Order of two Bloch levels at Γ in a hexagonal lattice with plane group p6

A particle in the infinite continuum has H = −∇² + V, with

V = −0.2 C₁ − 0.3 C₂
C₁ = cos(2x − y) + cos(x − 2y) + cos(x + y)
C₂ = cos(3x − 2y) + cos(2x + y) + cos(x − 3y)

The coordinates are the phases bᵢ·r of the cell's reciprocal basis, so ∇² = ∂x² + ∂x∂y + ∂y², with energies in units of ħ²b₁²/2m. Reciprocal vectors G = (h, j) have integer entries, and |G|² = h² + hj + j².

At Bloch vector k = (0, 0), sector A is even under (x, y) → (y, −x + y). Sector B is odd under (y, −x + y). Bound their lowest levels, E_A and E_B, and Δ = E_B − E_A.

Bounds are rounded outwards (lower ones down, upper ones up). Percentages and bounds on Δ come from the printed numbers.

Term by term, V ≥ v = −(0.2×3 + 0.3×3) = −1.5.

Sector A has symmetrized waves of kinetic energy 0, 1, 3, …, of which eleven are needed.

function | kinetic energy t | mean square
f₁ = 1 | 0 | 1
f₂ = cos x + cos y + cos(x − y) | 1 | 3/2
f₃ = cos(2x − y) + cos(x − 2y) + cos(x + y) | 3 | 3/2
f₄ = cos 2x + cos 2y + cos(2x − 2y) | 4 | 3/2
f₅ = cos(3x − y) + cos(2x − 3y) + cos(x + 2y) | 7 | 3/2
f₆ = cos(3x − 2y) + cos(2x + y) + cos(x − 3y) | 7 | 3/2
f₇ = cos 3x + cos 3y + cos(3x − 3y) | 9 | 3/2
f₈ = cos(4x − 2y) + cos(2x − 4y) + cos(2x + 2y) | 12 | 3/2
f₉ = cos(4x − y) + cos(3x − 4y) + cos(x + 3y) | 13 | 3/2
f₁₀ = cos 4x + cos 4y + cos(4x − 4y) | 16 | 3/2
f₁₁ = cos(5x − 3y) + cos(3x + 2y) + cos(2x − 5y) | 19 | 3/2

C₁f₁ = f₃
C₂f₁ = f₆
Vf₁ = −0.2 f₃ − 0.3 f₆
C₁f₃ = (3/2) f₁ + f₃ + f₇ + (1/2) f₈
C₂f₃ = (1/2) f₂ + (1/2) f₄ + (1/2) f₅ + (1/2) f₉ + (1/2) f₁₀ + (1/2) f₁₁
Vf₃ = −0.3 f₁ − 0.15 f₂ − 0.2 f₃ − 0.15 f₄ − 0.15 f₅ − 0.2 f₇ − 0.1 f₈ − 0.15 f₉ − 0.15 f₁₀ − 0.15 f₁₁

So f₁ has energy θ = 0, and squared couplings (after normalization) w₃ = 0.2²×(3/2) = 0.06 and w₆ = 0.3²×(3/2) = 0.135. Orthogonal to f₁ and f₃, H ≥ t + v ≥ 1 − 1.5 = −0.5. So E = −0.508 is a lower bound if the Schur complement of H − E on f₁ and f₃ is nonnegative. Each other function lowers that by at most the product of its couplings over t + v − E, which leaves [[a, b], [b, c]], with
a = 0.508 − 0.135/6.008 ≥ 0.4855
c = 4.962 − 0.03375/0.008 − 0.03375/3.008 − 0.03375/6.008 − 0.06/8.008 − 0.015/11.008 − 0.03375/12.008 − 0.03375/15.008 − 0.03375/18.008 ≥ 0.7106
b = −0.3
As a > 0 and ac ≥ b², E_A ≥ −0.508. From above, f₁ + u f₃ has energy (−0.6 u + 4.2 u²)/(1 + 1.5 u²), and u = 0.071 gives E_A ≤ −0.021.

Sector B starts at t = 1, 3, 4, …, of which eleven are needed.

function | t | mean square
g₁ = sin x − sin y − sin(x − y) | 1 | 3/2
g₂ = sin(2x − y) − sin(x − 2y) − sin(x + y) | 3 | 3/2
g₃ = sin 2x − sin 2y − sin(2x − 2y) | 4 | 3/2
g₄ = sin(3x − y) − sin(2x − 3y) − sin(x + 2y) | 7 | 3/2
g₅ = sin(3x − 2y) − sin(2x + y) − sin(x − 3y) | 7 | 3/2
g₆ = sin 3x − sin 3y − sin(3x − 3y) | 9 | 3/2
g₇ = sin(4x − 2y) − sin(2x − 4y) − sin(2x + 2y) | 12 | 3/2
g₈ = sin(4x − y) − sin(3x − 4y) − sin(x + 3y) | 13 | 3/2
g₉ = sin(4x − 3y) − sin(3x + y) − sin(x − 4y) | 13 | 3/2
g₁₀ = sin 4x − sin 4y − sin(4x − 4y) | 16 | 3/2
g₁₁ = sin(5x − 3y) − sin(3x + 2y) − sin(2x − 5y) | 19 | 3/2

C₁g₁ = g₁ − g₃ + (1/2) g₄ − (1/2) g₅
C₂g₁ = (1/2) g₂ + (1/2) g₃ − (1/2) g₄ − (1/2) g₆ + (1/2) g₇ − (1/2) g₉
Vg₁ = −0.2 g₁ − 0.15 g₂ + 0.05 g₃ + 0.05 g₄ + 0.1 g₅ + 0.15 g₆ − 0.15 g₇ + 0.15 g₉
C₁g₂ = −g₂ + (1/2) g₇
C₂g₂ = (1/2) g₁ + (1/2) g₃ − (1/2) g₄ − (1/2) g₈ + (1/2) g₁₀ + (1/2) g₁₁
Vg₂ = −0.15 g₁ + 0.2 g₂ − 0.15 g₃ + 0.15 g₄ − 0.1 g₇ + 0.15 g₈ − 0.15 g₁₀ − 0.15 g₁₁

Here θ = 1 − 0.2 = 0.8, and w₂ = 0.15² = 0.0225, w₃ = 0.05² = 0.0025, w₄ = 0.05² = 0.0025, w₅ = 0.1² = 0.01, w₆ = 0.15² = 0.0225, w₇ = 0.15² = 0.0225 and w₉ = 0.15² = 0.0225. Keeping g₁ and g₂, with E = 0.7788 below 4 − 1.5:
a = 0.0212 − 0.0025/1.7212 − 0.0125/4.7212 − 0.0225/6.7212 − 0.0225/9.7212 − 0.0225/10.7212 ≥ 0.00933
c = 2.4212 − 0.0225/1.7212 − 0.0225/4.7212 − 0.01/9.7212 − 0.0225/10.7212 − 0.0225/13.7212 − 0.0225/16.7212 ≥ 2.39724
|b| = |−0.15 + 0.0075/1.7212 − 0.0075/4.7212 − 0.015/9.7212| ≤ 0.14878
As a > 0 and ac ≥ b², E_B ≥ 0.7788. From above, g₁ + u g₂ has energy (0.8 − 0.3 u + 3.2 u²)/(1 + u²), and u = 0.062 gives E_B ≤ 0.7907.

So far 0.7998 ≤ Δ ≤ 1.2987, which already puts A lower. Now let P project on a sector's n functions of least kinetic energy, listed above or not. Ritz's upper bound ignores the rest. Schur's lower bound keeps the couplings to them, but lowers V to −1.5 among them. Aronszajn's lowers W = V + 1.5 ≥ 0 to WP(PWP)⁻¹PW, and also bounds the second level, which Temple's inequality needs.

sector | n | Ritz (upper) | Schur | Aronszajn | Temple | (upper − best lower)/splitting | time
A | 1 | 0.00 | −0.51 | −0.51 | no bound | 62% | 3 ms
A | 3 | −0.021 | −0.047 | −0.046 | −0.211 | 3.0% | 3 ms
A | 7 | −0.04187 | −0.04200 | −0.04200 | −0.04412 | 0.016% | 3 ms
A | 16 | −0.0419810 | −0.0419839 | −0.0419839 | −0.0420791 | 0.00035% | 4 ms
B | 1 | 0.800 | 0.757 | 0.759 | 0.659 | 5.0% | 4 ms
B | 3 | 0.791 | 0.779 | 0.779 | 0.755 | 1.5% | 3 ms
B | 7 | 0.7833 | 0.7809 | 0.7809 | 0.7730 | 0.29% | 3 ms
B | 16 | 0.7812357 | 0.7812332 | 0.7812332 | 0.7812076 | 0.00030% | 4 ms

Hence 0.8232142 ≤ Δ ≤ 0.8232196, and A is lower. Among all the levels at this k (uncertified), E_A is band 1 and E_B is band 3.

First-order perturbation theory gives Δ = 0.8. Second order gives 0 − 0.06/3 − 0.135/7 ≈ −0.0393 for A, which is provably too high, by about 0.33% of |Δ|. For B it gives 0.8 − 0.0225/2 − 0.0025/3 − 0.0125/6 − 0.0225/8 − 0.0225/11 − 0.0225/12 ≈ 0.7791, which is provably too low, by about 0.26% of |Δ|.

Against E_A ≈ −0.04198374 (from a more precise calculation), at n = 7 the Ritz value, −0.04187272, is 0.00011102 too high and the Schur bound, −0.04199354, is 0.00000980 too low. The omitted part of the state has mean kinetic energy 15 and mean potential −0.3 (uncertified), where the bound assumes −1.5. Giving every omitted function the least of their kinetic energies, 12, makes the Schur bound −0.04203698, which multiplies its error by 5.4.